Frustration among twelve commuting Pauli strings on five qubits

Each site has a spin ½ with Pauli matrices X, Y, Z, and a string is a product of these. Using the relations among its commuting terms, find the lowest eigenvalue E₀ of
  (a) H = Y₁Y₂X₄ + 2Z₁Z₂Z₅ − Z₁Y₃Y₄ + 2Y₁Z₃Y₅ + 2X₁Z₄X₅ − 2Z₂Z₃Z₄ − 2Y₂Y₃X₅ + 3X₂Y₄Y₅ + 2Y₁Y₂X₃Z₅ + Y₁Z₂Z₄Y₅ + 3Z₁Z₃Z₄Z₅ + 2X₁X₃Y₄Y₅
  (b) H = 3Z₁Z₂Z₃ − 2X₁X₂Z₅ + 3Z₁X₄Y₅ − X₂X₃X₄ + 3Y₂Y₃Y₅ + 3Z₂Y₄X₅ − 2Z₃Z₄Z₅ − Z₁Y₂Y₃X₄ + 3Z₁X₂X₃Y₅ − Y₁Y₂Z₃Z₅ − 3X₁Y₂Y₄Y₅ − 2X₂Y₃Y₄Z₅
  (c) H = −2Y₁Y₂Z₄ + 2X₁Y₃Y₄ − Z₁X₄Y₅ − Z₂Z₃X₄ − 2X₂Y₄X₅ + 2X₃Z₄Z₅ − Z₁Y₂Y₃X₄ − 2Y₁X₂Z₃Y₄ + X₁X₂Y₃X₅ − 2Y₁Z₂X₄X₅ − X₁Y₂Y₄Y₅ − Y₂Z₃Z₄X₅
  (d) H = 2Y₁X₂Y₄ + X₁Z₂Z₅ − X₁X₃X₄ − 3Y₁Y₃Y₅ − 2Z₁Z₄X₅ − Z₂Y₃Z₄ − 3Y₂X₄Y₅ − 3Z₁Z₂Y₃X₅ + X₁Y₂X₃Y₅ + X₁X₂X₄X₅ − Z₁Z₃X₄Y₅ + Z₂X₃X₄Z₅

(a) Give each string the sign that H favours: g₁ = −Y₁Y₂X₄, g₂ = −Z₁Z₂Z₅, g₃ = Z₁Y₃Y₄, g₄ = −Y₁Z₃Y₅, g₅ = −X₁Z₄X₅, g₆ = Z₂Z₃Z₄, g₇ = Y₂Y₃X₅, g₈ = −X₂Y₄Y₅, g₉ = −Y₁Y₂X₃Z₅, g₁₀ = −Y₁Z₂Z₄Y₅, g₁₁ = −Z₁Z₃Z₄Z₅, g₁₂ = −X₁X₃Y₄Y₅. With the projectors uₖ = (1 − gₖ)/2,
  H = −23 + 2u₁ + 4u₂ + 2u₃ + 4u₄ + 4u₅ + 4u₆ + 4u₇ + 6u₈ + 4u₉ + 2u₁₀ + 6u₁₁ + 4u₁₂.

Where a product is −1, at least one factor is −1. Among the frustrated products are
  g₁g₈g₁₀ = (Y₁Z₂Z₄Y₅)(−Y₁Z₂Z₄Y₅) = −1, so u₁ + u₈ + u₁₀ ≥ 1
  g₄g₇g₉ = (Y₁Y₂X₃Z₅)(−Y₁Y₂X₃Z₅) = −1, so u₄ + u₇ + u₉ ≥ 1
With weights 2 and 4 they add up to 2u₁ + 4u₄ + 4u₇ + 2u₈ + 4u₉ + 2u₁₀ ≥ 6. No coefficient exceeds H's, so E₀ ≥ −23 + 6 = −17.

The strings g₁, g₂, g₃, g₄ and g₅ are independent, so some state has g₁ = −1, g₂ = g₃ = g₄ = g₅ = 1. In it
  g₆ = g₂g₄g₅ = 1
  g₇ = −g₁g₃g₅ = 1
  g₈ = −g₁g₂g₅ = 1
  g₉ = g₁g₃g₄g₅ = −1
  g₁₀ = g₂g₅ = 1
  g₁₁ = g₄g₅ = 1
  g₁₂ = g₃g₄ = 1
It pays for g₁ and g₉, and has energy −23 + 2 + 4 = −17. The bounds meet, so E₀ = −17.

(b) Let g₁ = −Z₁Z₂Z₃, g₂ = X₁X₂Z₅, g₃ = −Z₁X₄Y₅, g₄ = X₂X₃X₄, g₅ = −Y₂Y₃Y₅, g₆ = −Z₂Y₄X₅, g₇ = Z₃Z₄Z₅, g₈ = Z₁Y₂Y₃X₄, g₉ = −Z₁X₂X₃Y₅, g₁₀ = Y₁Y₂Z₃Z₅, g₁₁ = X₁Y₂Y₄Y₅, g₁₂ = X₂Y₃Y₄Z₅. Then
  H = −27 + 6u₁ + 4u₂ + 6u₃ + 2u₄ + 6u₅ + 6u₆ + 4u₇ + 2u₈ + 6u₉ + 2u₁₀ + 6u₁₁ + 4u₁₂.

Among the frustrated products are
  g₂g₆g₁₁ = (−X₁Y₂Y₄Y₅)(X₁Y₂Y₄Y₅) = −1, so u₂ + u₆ + u₁₁ ≥ 1
  g₄g₇g₁₂ = (−X₂Y₃Y₄Z₅)(X₂Y₃Y₄Z₅) = −1, so u₄ + u₇ + u₁₂ ≥ 1
  g₁g₆g₁₀g₁₁ = (Z₁Z₃Y₄X₅)(Y₁Y₂Z₃Z₅)(X₁Y₂Y₄Y₅) = (−X₁Y₂Y₄Y₅)(X₁Y₂Y₄Y₅) = −1, so u₁ + u₆ + u₁₀ + u₁₁ ≥ 1
  g₃g₇g₉g₁₂ = (−Z₁Z₃Y₄X₅)(−Z₁X₂X₃Y₅)(X₂Y₃Y₄Z₅) = (−X₂Y₃Y₄Z₅)(X₂Y₃Y₄Z₅) = −1, so u₃ + u₇ + u₉ + u₁₂ ≥ 1
With weights 4, 2, 2 and 2 they add up to 2u₁ + 4u₂ + 2u₃ + 2u₄ + 6u₆ + 4u₇ + 2u₉ + 2u₁₀ + 6u₁₁ + 4u₁₂ ≥ 10, so E₀ ≥ −27 + 10 = −17.

The strings g₁, g₂, g₃, g₄ and g₆ are independent, so some state has g₁ = g₂ = g₃ = g₄ = g₆ = 1. In it
  g₅ = g₁g₃g₄ = 1
  g₇ = −g₁g₃g₆ = −1
  g₈ = g₁g₄ = 1
  g₉ = g₃g₄ = 1
  g₁₀ = g₁g₂ = 1
  g₁₁ = −g₂g₆ = −1
  g₁₂ = g₁g₃g₄g₆ = 1
It pays for g₇ and g₁₁, and has energy −27 + 4 + 6 = −17. The bounds meet, so E₀ = −17.

(c) Let g₁ = Y₁Y₂Z₄, g₂ = −X₁Y₃Y₄, g₃ = Z₁X₄Y₅, g₄ = Z₂Z₃X₄, g₅ = X₂Y₄X₅, g₆ = −X₃Z₄Z₅, g₇ = Z₁Y₂Y₃X₄, g₈ = Y₁X₂Z₃Y₄, g₉ = −X₁X₂Y₃X₅, g₁₀ = Y₁Z₂X₄X₅, g₁₁ = X₁Y₂Y₄Y₅, g₁₂ = Y₂Z₃Z₄X₅. Then
  H = −18 + 4u₁ + 4u₂ + 2u₃ + 2u₄ + 4u₅ + 4u₆ + 2u₇ + 4u₈ + 2u₉ + 4u₁₀ + 2u₁₁ + 2u₁₂.

Among the frustrated products are
  g₁g₃g₁₁ = (−X₁Y₂Y₄Y₅)(X₁Y₂Y₄Y₅) = −1, so u₁ + u₃ + u₁₁ ≥ 1
  g₁g₄g₈ = (−Y₁X₂Z₃Y₄)(Y₁X₂Z₃Y₄) = −1, so u₁ + u₄ + u₈ ≥ 1
  g₇g₉g₁₀ = (−Y₁Z₂X₄X₅)(Y₁Z₂X₄X₅) = −1, so u₇ + u₉ + u₁₀ ≥ 1
  g₈g₁₀g₁₂ = (−Y₂Z₃Z₄X₅)(Y₂Z₃Z₄X₅) = −1, so u₈ + u₁₀ + u₁₂ ≥ 1
With weights 2, 2, 2 and 2 they add up to 4u₁ + 2u₃ + 2u₄ + 2u₇ + 4u₈ + 2u₉ + 4u₁₀ + 2u₁₁ + 2u₁₂ ≥ 8, so E₀ ≥ −18 + 8 = −10.

The strings g₁, g₂, g₃, g₄ and g₅ are independent, so some state has g₁ = g₂ = g₅ = 1, g₃ = g₄ = −1. In it
  g₆ = g₁g₂g₃g₄g₅ = 1
  g₇ = g₁g₂ = 1
  g₈ = −g₁g₄ = 1
  g₉ = g₂g₅ = 1
  g₁₀ = −g₁g₅ = −1
  g₁₁ = −g₁g₃ = 1
  g₁₂ = −g₄g₅ = 1
It pays for g₃, g₄ and g₁₀, and has energy −18 + 2 + 2 + 4 = −10. The bounds meet, so E₀ = −10.

(d) Let g₁ = −Y₁X₂Y₄, g₂ = −X₁Z₂Z₅, g₃ = X₁X₃X₄, g₄ = Y₁Y₃Y₅, g₅ = Z₁Z₄X₅, g₆ = Z₂Y₃Z₄, g₇ = Y₂X₄Y₅, g₈ = Z₁Z₂Y₃X₅, g₉ = −X₁Y₂X₃Y₅, g₁₀ = −X₁X₂X₄X₅, g₁₁ = Z₁Z₃X₄Y₅, g₁₂ = −Z₂X₃X₄Z₅. Then
  H = −20 + 4u₁ + 2u₂ + 2u₃ + 6u₄ + 4u₅ + 2u₆ + 6u₇ + 6u₈ + 2u₉ + 2u₁₀ + 2u₁₁ + 2u₁₂.

Among the frustrated products are
  g₁g₅g₁₀ = (X₁X₂X₄X₅)(−X₁X₂X₄X₅) = −1, so u₁ + u₅ + u₁₀ ≥ 1
  g₂g₄g₈ = (−Z₁Z₂Y₃X₅)(Z₁Z₂Y₃X₅) = −1, so u₂ + u₄ + u₈ ≥ 1
  g₃g₄g₁₁ = (−Z₁Z₃X₄Y₅)(Z₁Z₃X₄Y₅) = −1, so u₃ + u₄ + u₁₁ ≥ 1
  g₁g₄g₆g₇ = (−X₂Y₃Y₄Y₅)(Z₂Y₃Z₄)(Y₂X₄Y₅) = (−Y₂X₄Y₅)(Y₂X₄Y₅) = −1, so u₁ + u₄ + u₆ + u₇ ≥ 1
With weights 2, 2, 2 and 2 they add up to 4u₁ + 2u₂ + 2u₃ + 6u₄ + 2u₅ + 2u₆ + 2u₇ + 2u₈ + 2u₁₀ + 2u₁₁ ≥ 8, so E₀ ≥ −20 + 8 = −12.

The strings g₁, g₂, g₃, g₄ and g₅ are independent, so some state has g₁ = g₂ = g₃ = −1, g₄ = g₅ = 1. In it
  g₆ = −g₂g₄g₅ = 1
  g₇ = g₁g₂g₅ = 1
  g₈ = −g₂g₄ = 1
  g₉ = −g₁g₂g₃g₅ = 1
  g₁₀ = −g₁g₅ = 1
  g₁₁ = −g₃g₄ = 1
  g₁₂ = g₂g₃ = 1
It pays for g₁, g₂ and g₃, and has energy −20 + 4 + 2 + 2 = −12. The bounds meet, so E₀ = −12.